The band edge of a layered potential

(a) A particle on the line has H = −d²/dx² + V (ħ²/2m = 1). V is periodic, and each period has layers of widths w = (1/2, 1, 1/2) and heights h = (0, 16, 3). Enclose the bottom E₀ of the spectrum.
(b) As in (a), with h = (0, 16, 8).

Bounds are rounded outwards (lower ones down, upper ones up), the free gap is rounded down, and the rank-one test's sum is rounded up. Percentages come from the rounded numbers as printed.

(a) The bottom belongs to a periodic function, and H ≥ V + W′ − W² for any W. The mean of V is μ = (16 + 3/2)/2 = 35/4, an upper bound. With W′ = μ − V, W passes the interfaces at 0, 35/8, −23/8, 0 plus a constant, so centring it gives E₀ ≥ 35/4 − (29/8)² = −281/64 > −4.40, no better than min V.

On one period −d²/dx² ≥ Δ(1 − |1⟩⟨1|), with Δ ≤ 4π²/(Σw)², the free gap, and |1⟩ the normalized constant. By Cauchy–Schwarz, H ≥ E if E < Δ and Σw/(h + Δ − E) ≤ Σw/Δ. Here π² > 19/2 = Δ, and E = 13/3 passes the rank-one test: 3/31 + 6/127 + 3/49 ≤ 0.2053 ≤ 4/19. So E₀ ≥ 13/3 > 4.33.

For an upper bound let g be periodic with mean zero and g″ = V − μ, so that ∫Vg = −∫g′². At depth t in each layer, the first-order correction is
  g = 29/32 + 9t/16 − 35t²/8: ∫g′² = 3253/1536, ∫g² = 3239/12288
  g = 3/32 − 61t/16 + 29t²/8: ∫g′² = 3391/768, ∫g² = 6773/15360
  g = −3/32 + 55t/16 − 23t²/8: ∫g′² = 3601/1536, ∫g² = 11149/61440
In all ∫g′² = 3409/384, ∫g² = 13609/15360 and ∫(V − μ)g² = −783/5120. So 1 + (2/3)g gives E₀ ≤ 35/4 + (−3409/432 − 87/1280)/(2 + 13609/34560) < 5.43.

So 4.33 ≤ E₀ ≤ 5.43, a gap of 32% of the depth below V's mean (3.43). Numerically (uncertified) E₀ ≈ 5.321. On the same scale the lower bounds −4.40 and 4.33 miss it by 283% and 29%, and the upper bounds 8.75 and 5.43 by 100% and 3.2%.

(b) The mean of V is μ = (16 + 4)/2 = 10, an upper bound. With W′ = μ − V, W passes the interfaces at 0, 5, −1, 0 plus a constant, so centring it gives E₀ ≥ 10 − 3² = 1.

Here π² > 19/2 = Δ, and E = 5 passes the rank-one test: 1/9 + 2/41 + 1/25 ≤ 0.2 ≤ 4/19. So E₀ ≥ 5.

At depth t in each layer, the first-order correction is
  g = 3/4 + 3t/2 − 5t²: ∫g′² = 37/24, ∫g² = 17/64
  g = 1/4 − 7t/2 + 3t²: ∫g′² = 13/4, ∫g² = 77/240
  g = −1/4 + 5t/2 − t²: ∫g′² = 49/24, ∫g² = 27/320
In all ∫g′² = 41/6, ∫g² = 161/240 and ∫(V − μ)g² = −9/10. So 1 + g gives E₀ ≤ 10 + (−41/6 − 9/10)/(2 + 161/240) = 4554/641 < 7.11.

So 5.00 ≤ E₀ ≤ 7.11, a gap of 69% of the depth below V's mean (3.08). Numerically (uncertified) E₀ ≈ 6.918. On the same scale the lower bounds 1.00 and 5.00 miss it by 192% and 62%, and the upper bounds 10.00 and 7.11 by 100% and 6.2%.